Ground-state bootstrap of a soft mode with three components

On the whole of ℝ³, with ħ = 1, H = ½(p_x² + p_y² + p_z²) + V and
  V = 2(x² + y² + z²) + 0.5(x² + y² + z²)² + 3(x²y² + x²z² + y²z²) + 0.1(x² + y² + z²)³.
Bound the ground energy E₀ on both sides.

Bounds, including derived ones, are rounded outwards (lower ones down, upper ones up). Widths and growth factors come from the printed numbers.

Expanded, V = 0.1x⁶ + 0.3x⁴y² + 0.3x⁴z² + 0.3x²y⁴ + 0.6x²y²z² + 0.3x²z⁴ + 0.1y⁶ + 0.3y⁴z² + 0.3y²z⁴ + 0.1z⁶ + 0.5x⁴ + 4x²y² + 4x²z² + 0.5y⁴ + 4y²z² + 0.5z⁴ + 2x² + 2y² + 2z². The ground state is invariant under z → −z, y → −y, x → −x, (y, z) → (z, y) and (x, y) → (y, x). The partial derivatives of V are
  V_x = 0.6x⁵ + 1.2x³y² + 1.2x³z² + 0.6xy⁴ + 1.2xy²z² + 0.6xz⁴ + 2x³ + 8xy² + 8xz² + 4x
  V_y = 0.6x⁴y + 1.2x²y³ + 1.2x²yz² + 0.6y⁵ + 1.2y³z² + 0.6yz⁴ + 8x²y + 2y³ + 8yz² + 4y
  V_z = 0.6x⁴z + 1.2x²y²z + 1.2x²z³ + 0.6y⁴z + 1.2y²z³ + 0.6z⁵ + 8x²z + 8y²z + 2z³ + 4z
Stationarity, ⟨[H, O]⟩ = 0, gives
  O = xp_x: ⟨p_x²⟩ = 0.6⟨x⁶⟩ + 1.2⟨x⁴y²⟩ + 1.2⟨x⁴z²⟩ + 0.6⟨x²y⁴⟩ + 1.2⟨x²y²z²⟩ + 0.6⟨x²z⁴⟩ + 2⟨x⁴⟩ + 8⟨x²y²⟩ + 8⟨x²z²⟩ + 4⟨x²⟩
So E₀ = ⟨ε⟩, with ε = 0.4x⁶ + 1.2x⁴y² + 1.2x⁴z² + 1.2x²y⁴ + 2.4x²y²z² + 1.2x²z⁴ + 0.4y⁶ + 1.2y⁴z² + 1.2y²z⁴ + 0.4z⁶ + 1.5x⁴ + 12x²y² + 12x²z² + 1.5y⁴ + 12y²z² + 1.5z⁴ + 4x² + 4y² + 4z².

Every state has ⟨O†O⟩ ≥ 0, and the ground state also has ⟨O†[H, O]⟩ ≥ 0, as O cannot lower its energy. For O = ∂_x + W, with a polynomial W, these are ⟨P⟩ ≥ 0 and ⟨N⟩ ≥ 0, where
  P = xV_x + W² − W_x, N = ½V_xx − 2WV_x + 0.5|∇W|², and likewise in the other variables.

From below:
  O = ∂_x + 2.5x + 0.1x³ + 0.6xy² + 0.6xz²: P₁ = 0.61x⁶ + 1.32x⁴y² + 1.32x⁴z² + 0.96x²y⁴ + 1.92x²y²z² + 0.96x²z⁴ + 2.5x⁴ + 11x²y² + 11x²z² + 9.95x² − 0.6y² − 0.6z² − 2.5
  O = ∂_y + 2.5y + 0.6x²y + 0.1y³ + 0.6yz²: P₂ = 0.96x⁴y² + 1.32x²y⁴ + 1.92x²y²z² + 0.61y⁶ + 1.32y⁴z² + 0.96y²z⁴ + 11x²y² + 2.5y⁴ + 11y²z² − 0.6x² + 9.95y² − 0.6z² − 2.5
  O = ∂_z + 2.5z + 0.6x²z + 0.6y²z + 0.1z³: P₃ = 0.96x⁴z² + 1.92x²y²z² + 1.32x²z⁴ + 0.96y⁴z² + 1.32y²z⁴ + 0.61z⁶ + 11x²z² + 11y²z² + 2.5z⁴ − 0.6x² − 0.6y² + 9.95z² − 2.5
  ε − 0.5P₁ − 0.5P₂ − 0.5P₃ = 0.095x⁶ + 0.06x⁴y² + 0.06x⁴z² + 0.06x²y⁴ − 0.48x²y²z² + 0.06x²z⁴ + 0.095y⁶ + 0.06y⁴z² + 0.06y²z⁴ + 0.095z⁶ + 0.25x⁴ + x²y² + x²z² + 0.25y⁴ + y²z² + 0.25z⁴ − 0.375x² − 0.375y² − 0.375z² + 3.75
This equals 3.632 + 0.321x²y² + 0.321x²z² + Σ vᵀGv, where the positive pivots of G's Gaussian elimination show that it is a sum of squares:
  v = (z², y², x², 1), G = [0.3562, 0.3554, 0.356, −0.2026; 0.3554, 0.3562, 0.356, −0.2026; 0.356, 0.356, 0.3576, −0.20295; −0.2026, −0.2026, −0.20295, 0.118], pivots ≈ 0.36, 0.0016, 0.0014, 0.0026
  v = (x³, x), G = [0.095, −0.0538; −0.0538, 0.0309], pivots ≈ 0.095, 4.3×10⁻⁴
  v = (yz², y³, x²y, y), G = [0.32, −0.13, −0.12, 0.0723; −0.13, 0.095, 0.03, −0.0531; −0.12, 0.03, 0.06, −0.0165; 0.0723, −0.0531, −0.0165, 0.0302], pivots ≈ 0.32, 0.042, 0.0067, 5.2×10⁻⁴
  v = (z³, y²z, x²z, z), G = [0.095, −0.13, 0.03, −0.0531; −0.13, 0.32, −0.12, 0.0723; 0.03, −0.12, 0.06, −0.0165; −0.0531, 0.0723, −0.0165, 0.0302], pivots ≈ 0.095, 0.14, 0.0067, 5.2×10⁻⁴
Hence E₀ ≥ 3.632.

From above:
  O = ∂_x + 3.3x: N₄ = −3.96x⁶ − 7.92x⁴y² − 7.92x⁴z² − 3.96x²y⁴ − 7.92x²y²z² − 3.96x²z⁴ − 11.7x⁴ − 51x²y² − 51x²z² + 0.3y⁴ + 0.6y²z² + 0.3z⁴ − 23.4x² + 4y² + 4z² + 7.445
  O = ∂_y + 3.3y: N₅ = −3.96x⁴y² − 7.92x²y⁴ − 7.92x²y²z² − 3.96y⁶ − 7.92y⁴z² − 3.96y²z⁴ + 0.3x⁴ − 51x²y² + 0.6x²z² − 11.7y⁴ − 51y²z² + 0.3z⁴ + 4x² − 23.4y² + 4z² + 7.445
  O = ∂_z + 3.3z: N₆ = −3.96x⁴z² − 7.92x²y²z² − 7.92x²z⁴ − 3.96y⁴z² − 7.92y²z⁴ − 3.96z⁶ + 0.3x⁴ + 0.6x²y² − 51x²z² + 0.3y⁴ − 51y²z² − 11.7z⁴ + 4x² + 4y² − 23.4z² + 7.445
  −ε − 0.18N₄ − 0.18N₅ − 0.18N₆ = 0.3128x⁶ + 0.9384x⁴y² + 0.9384x⁴z² + 0.9384x²y⁴ + 1.8768x²y²z² + 0.9384x²z⁴ + 0.3128y⁶ + 0.9384y⁴z² + 0.9384y²z⁴ + 0.3128z⁶ + 0.498x⁴ + 6.252x²y² + 6.252x²z² + 0.498y⁴ + 6.252y²z² + 0.498z⁴ − 1.228x² − 1.228y² − 1.228z² − 4.0203
This equals −4.56 + 5.04x²y² + 5.04x²z² + 5.04y²z² + Σ vᵀGv:
  v = (z², y², x², 1), G = [0.958, 0.951, 0.951, −0.7; 0.951, 0.958, 0.951, −0.7005; 0.951, 0.951, 0.958, −0.7; −0.7, −0.7005, −0.7, 0.5397], pivots ≈ 0.96, 0.014, 0.010, 0.025
  v = (xz², x³, x), G = [0.9384, 0.4692, −0.345; 0.4692, 0.3128, −0.23; −0.345, −0.23, 0.172], pivots ≈ 0.94, 0.078, 0.0029
  v = (y³, x²y + yz², y), G = [0.3128, 0.4692, −0.23; 0.4692, 0.9384, −0.345; −0.23, −0.345, 0.173], pivots ≈ 0.31, 0.23, 0.0039
  v = (z³, z), G = [0.3128, −0.23; −0.23, 0.172], pivots ≈ 0.31, 0.0029
Hence E₀ ≤ 4.56.

Give weight 1 to x, y and z and weight 3 to each momentum. Both conditions, for all O up to a total weight, and stationarity, for products of two such O, form a semidefinite program in the moments. Its least and greatest ⟨H⟩ bound E₀, and its duals are checked exactly. The width between the bounds is relative to the zero-point energy, E₀ − min V ≈ 3.73.

constraints | free moments | lower | upper | width | seconds
⟨V⟩ with position moments only | 6 | 0 | none | — | 0.04
weight 3, without ⟨O†[H, O]⟩ ≥ 0 | 6 | 3.651 | none | — | 0.09
weight 3 (23 operators) | 8 | 3.651 | 4.23 | 0.16 | 0.1
weight 4 (47 operators) | 16 | 3.7321 | 3.7433 | 0.0030 | 0.2
weight 5 (86 operators) | 26 | 3.734603 | 3.73475 | 3.9×10⁻⁵ | 0.4
weight 6 (150 operators) | 40 | 3.7346417 | 3.7346449 | 8.6×10⁻⁷ | 1
weight 7 (249 operators) | 61 | 3.73464277 | 3.73464278 | 2.7×10⁻⁹ | 2

Trial states give E₀ ≤ 3.751 (Hartree product) and E₀ ≤ 3.73464278 (24 oscillator states a variable). The bootstrap's upper bound passes the first at weight 4.

With constraints left out at weight 4, each bound's distance from the opposite end of the best interval, [3.73464277, 3.73464278], grows by the factor in brackets:

restriction | lower | upper
momenta appear in no product | 3.722 (×5.0) | 4.06 (×38)
no O above weight 3 mixes variables | 3.718 (×6.5) | 3.93 (×23)
no O above weight 3 mixes three variables | 3.7315 (×1.2) | 3.749 (×1.7)
⟨O†[H, O]⟩ ≥ 0 only to weight 3, stationarity kept | 3.7285 (×2.4) | 3.7436 (×1.0)
⟨O†O⟩ only to weight 3 | 3.651 (×33) | 4.23 (×57)

The same constraints bound other means. The further columns are uncertified.

mean of | certified at weight 4 | a loose optimum at weight 3, without ⟨O†[H, O]⟩ ≥ 0 | Hartree product state
x² | [0.1734, 0.1757] | 0.19 | 0.17
x²y² | [0.0281, 0.0302] | 0.011 | 0.030
x⁴ | [0.0895, 0.0942] | 0.086 | 0.087
p_x² | [1.4354, 1.4415] | 1.40 | 1.45

The covariance of x² and y² is in [−0.0028, 0.0002], which leaves its sign open. O = x − 0.01x³ − 0.12xy² − 0.12xz² has zero mean, ⟨O[H, O]⟩ ≤ 0.4569 and ⟨O²⟩ ≥ 0.1576, so E₁ − E₀ ≤ 2.900 (diagonalization gives 2.845). The harmonic approximation min V + ½Σω, with min V ≈ 0 and ω ≈ 2, 2, 2, gives 3, which is provably too low.